Effective mass along ∇z from the ground state's density, in a tetragonal lattice with space group P4₃

In the infinite continuum, H = −∇² + (∇²√ρ)/√ρ has ground state √ρ, where

ρ = 1 − 0.6 C₁ + 0.2 C₂
C₁ = sin x sin z + sin y cos z
C₂ = sin(x + y) cos z + sin(x − y) sin z

The coordinates are the phases of the reciprocal basis vectors, in which ∇² = ∂x² + ∂y² + 1.5∂z². For small k along ∇z the lowest band is φ|k|². Bound φ = m/m*, which is also a mean-field condensate's superfluid fraction at this density.

Bounds and percentage ranges are rounded outwards (lower limits down, upper ones up). Percentages come from the printed numbers.

For periodic u, the state √ρ exp(iκ(z + u)) has energy κ²J, where J = ⟨ρ|∇(z + u)|²⟩ is a mean over the cell. The best u is exact to order κ², so φ = min J/1.5. Subdividing the cell proves 0.06 ≤ ρ ≤ 1.94, so φ ≥ 0.06. By Cauchy–Schwarz, any conserved current also gives a lower bound. A uniform one gives φ ≥ 1/⟨1/ρ⟩ ≥ 0.70, and straight streamlines (Leggett) the mean of each line's harmonic mean, φ ≥ 0.75. At fixed z, ρ averages to 1, so no u(z) improves on φ ≤ 1.

Any u has a residual r = ∇·ρ∇(z + u), and correcting it would lower J by exactly ⟨r (−∇·ρ∇)⁻¹ r⟩. Replacing ρ there by its extremes puts the minimum between J − R/0.06 and J − R/1.94, where R = ⟨r (−∇²)⁻¹ r⟩. These twelve waves are needed, with −∇²f = tf:

wave | t | mean square
f₁ = sin x cos z − sin y sin z | 2.5 | 1/2
f₂ = sin(x + y) sin z − sin(x − y) cos z | 3.5 | 1/2
f₃ = cos x + cos y | 1 | 1
f₄ = cos(2x + y) + cos(x − 2y) | 5 | 1
f₅ = cos x cos 2z − cos y cos 2z | 7 | 1/2
f₆ = cos x sin 2z − cos y sin 2z | 7 | 1/2
f₇ = sin x sin y cos 2z | 8 | 1/8
f₈ = cos 2x cos 2z − cos 2y cos 2z | 10 | 1/2
f₉ = cos 2x sin 2z − cos 2y sin 2z | 10 | 1/2
f₁₀ = cos(2x + y) cos 2z − cos(x − 2y) cos 2z | 11 | 1/2
f₁₁ = cos(2x − y) sin 2z − cos(x + 2y) sin 2z | 11 | 1/2
f₁₂ = sin 2x sin 2y sin 2z | 14 | 1/8

∇z·∇C₁ = 1.5 f₁ and ∇z·∇C₂ = −1.5 f₂. So u = 0 has r = −0.9 f₁ − 0.3 f₂ and R = 0.9²×(1/2)/2.5 + 0.3²×(1/2)/3.5 ≈ 0.1749, giving −0.95 ≤ φ ≤ 0.94, which gains nothing from below. Next vary u in f₁ and f₂.

−∇·(C₁∇f₁) = 4 f₇ − (5/4) f₉
−∇·(C₂∇f₁) = −(1/2) f₄ − (3/4) f₅ − (3/4) f₆ − (5/4) f₁₀ − (5/4) f₁₁
−∇·(C₁∇f₂) = (1/4) f₃ − (3/4) f₄ + f₅ + f₆ + (3/2) f₁₀ + (3/2) f₁₁
−∇·(C₂∇f₂) = (5/2) f₈ + (7/2) f₁₂

With coefficients c₁ and c₂, J = 1.5 + 0.9 c₁ + 0.3 c₂ + 1.25 c₁² + 1.75 c₂². Near its minimum, u = −0.36 f₁ − 0.09 f₂ has J ≈ 1.325 and
r = 0.015 f₂ − 0.0135 f₃ + 0.0045 f₄ − 0.108 f₅ − 0.108 f₆ − 0.864 f₇ + 0.045 f₈ + 0.27 f₉ − 0.171 f₁₀ − 0.171 f₁₁ + 0.063 f₁₂.
Then R ≈ 0.0200 (its largest parts being 58% from f₇, 18% from f₉ and 6.6% from f₁₀), so 0.66 ≤ φ ≤ 0.88. The best u has the symmetry of ∇z·∇ρ, and all such waves up to a cutoff give:

symmetrized waves in u | J/1.5 ≤ | φ ≥ | φ ≤ | width/(1 − φ) | time
6 with t ≤ 3.5 | 0.89 | 0.66 | 0.88 | 162% | 0.8 ms
15 with t ≤ 6.5 | 0.89 | 0.66 | 0.88 | 162% | 5 ms
37 with t ≤ 11.5 | 0.869 | 0.825 | 0.868 | 32% | 1 ms
85 with t ≤ 21.5 | 0.866 | 0.851 | 0.866 | 11% | 6 ms
190 with t ≤ 37 | 0.8644 | 0.8609 | 0.8643 | 2.5% | 8 ms
420 with t ≤ 62.5 | 0.86406 | 0.86316 | 0.86404 | 0.65% | 32 ms

So 1.1573 ≤ m*/m ≤ 1.1586. The table's percentages take 1 − φ as 0.13596. Second order in ρ − 1 gives 1 − 0.1749/1.5, which is provably too high, by 14% to 15% of 1 − φ. Along ∇x, φ lies in [0.952, 0.953], so that direction is lighter.

Changing the modulation gives:

ρ | second order | certified φ
1 − 0.3 C₁ + 0.1 C₂ | 0.971 | [0.969, 0.970]
1 + 0.2 C₂ | 0.991 | [0.991, 0.992]
1 − 0.6 C₁ | 0.892 | [0.878, 0.879]